Partition function of an Ising spin glass on a 3×5 square grid

Spins σ = ±1 on sites a to o have H = −ΣJσσ′ over 22 bonds.
J = 1: ab, bg, cd, gh, kl
J = −1: bc, ch, ej, fk, ij, in, no
J = 2: de, di, gl, hm, lm
J = −2: af, fg, hi, jo, mn
Bound ln Z at kT = 3.

Bounds are rounded outwards (lower ones down, upper ones up), and the gaps between them come from the printed numbers.

As a trial state, keep only the tree af, bg, ch, de, di, ej, fg, gl, hi, hm, jo, kl, lm, mn. Correlations multiply along it, with t₁ = tanh(1/3) = 0.3215 and t₂ = tanh(2/3) = 0.5828, so the other bonds' J⟨σσ⟩ are: ab via fg, t₁t₂²; bc via glmh, t₁²t₂³; cd via hi, t₁t₂²; fk via gl, t₁t₂²; gh via lm, t₂³; ij via de, t₁t₂²; in via hm, −t₂³; no via mhidej, −t₁t₂⁶. Gibbs–Bogoliubov adds (4t₁t₂² + t₁²t₂³ − t₁t₂⁶)/T to 15 ln 2 + 10 ln cosh(2/3) + 4 ln cosh(1/3), so ln Z ≥ 12.838. Retuning the tree's correlations gives 12.924, with bg moving most, to 0.50.

If a random tree contains each bond with probability ρ, then H is the mean of tree models with couplings J/ρ, and convexity bounds ln Z from above. With the two trees
ab, af, bc, ch, de, di, fk, gh, hi, in, jo, lm, mn, no
af, bg, cd, de, ej, fg, gl, hi, hm, ij, jo, kl, lm, mn
equally likely, ln Z ≤ 15 ln 2 + 12 ln cosh(2/3) + 2 ln cosh(4/3) ≤ 14.302. Weighting all spanning trees by Π|J| makes ρ = |J| times the effective resistance: it runs from about 0.45 on in to about 0.81 on af. The unrounded values give 14.259.

Any n sites can hold Σρ ≤ n − 1, and within that limit the best ρ evens out |J|/ρ. Taking the densest part each time, and then contracting it, gives the bonds among g, h, i, l, m, n, with Σ|J| = 12 for five tree bonds; then ab, af, bc, bg, cd, ch, de, di, ej, fg, ij, jo, no, with Σ|J| = 18 for eight tree bonds; then fk, kl, with Σ|J| = 2 for one tree bond. So ln Z ≤ 15 ln 2 + 5 ln cosh(4/5) + 8 ln cosh(3/4) + ln cosh(2/3) ≤ 14.125, whatever the signs.

Splitting Z by the relative signs of some spins merges them into one, which feels the sum of their fields. Each line bounds one branch's ln Z with its own best ρ, after any constant ΣJσσ′/T among the merged spins.
h = n: field −c + g − 3i − o; 14 ln 2 + ln cosh(1) + 4 ln cosh(3/4) + 8 ln cosh(2/3) ≤ 12.831
h = −n: field −c + g − i + 4m + o; 14 ln 2 + ln cosh(4/3) + 2 ln cosh(5/6) + 9 ln cosh(19/27) + ln cosh(2/3) ≤ 13.311
h = n = j: field −c − e + g − 4i − 3o; 13 ln 2 + ln cosh(4/3) + ln cosh(1) + 2 ln cosh(5/6) + 8 ln cosh(2/3) ≤ 12.4384
h = n = −j: field −c + e + g − 2i + o; 13 ln 2 + 3 ln cosh(7/9) + 8 ln cosh(2/3) + ln cosh(1/3) ≤ 11.5538
h = −n = j: field −c − e + g − 2i + 4m − o; 13 ln 2 + ln cosh(4/3) + 2 ln cosh(5/6) + 3 ln cosh(7/9) + 4 ln cosh(3/4) + ln cosh(2/3) + ln cosh(1/3) ≤ 12.4682
h = −n = −j: field −c + e + g + 4m + 3o; 13 ln 2 + ln cosh(4/3) + ln cosh(1) + 2 ln cosh(5/6) + 8 ln cosh(2/3) ≤ 12.4384
The table sums Z over these branches and those of further splits, giving each its own retuned tree for the lower bound. The spins are picked greedily for the upper bound, in an untimed search. Gaps are relative to ln Z − 15 ln 2, which by enumeration is 2.890.
spins merged | ln Z ≥ | ln Z ≤ | gap | time
hn | 13.006 | 13.793 | 27% | 0.1 s
hnj | 13.087 | 13.675 | 20% | 0.3 s
hnjd | 13.157 | 13.511 | 12% | 0.4 s
hnjdb | 13.206 | 13.469 | 9.1% | 0.6 s
hnjdbf | 13.239 | 13.416 | 6.1% | 1 s
hnjdbfl | 13.286 | 13.287 | 0.035% | 0.3 s

Of eight rings of 4 bonds, hinm is frustrated. Enumeration gives the levels −28 (×4), −26 (×6), −24 (×12), −22 (×40), … and ln Z = 13.287. Bethe's choice ρ = 1 gives 13.127, which the bounds already show to be too low. At other temperatures, without branching, ln Z is bounded as follows.
T | tree ≥ | exact | reweighted ≤
12 | 10.55 | 10.58 | 10.66
6 | 11.01 | 11.12 | 11.40
3/2 | 20.42 | 20.74 | 22.69
3/4 | 38.73 | 38.84 | 43.40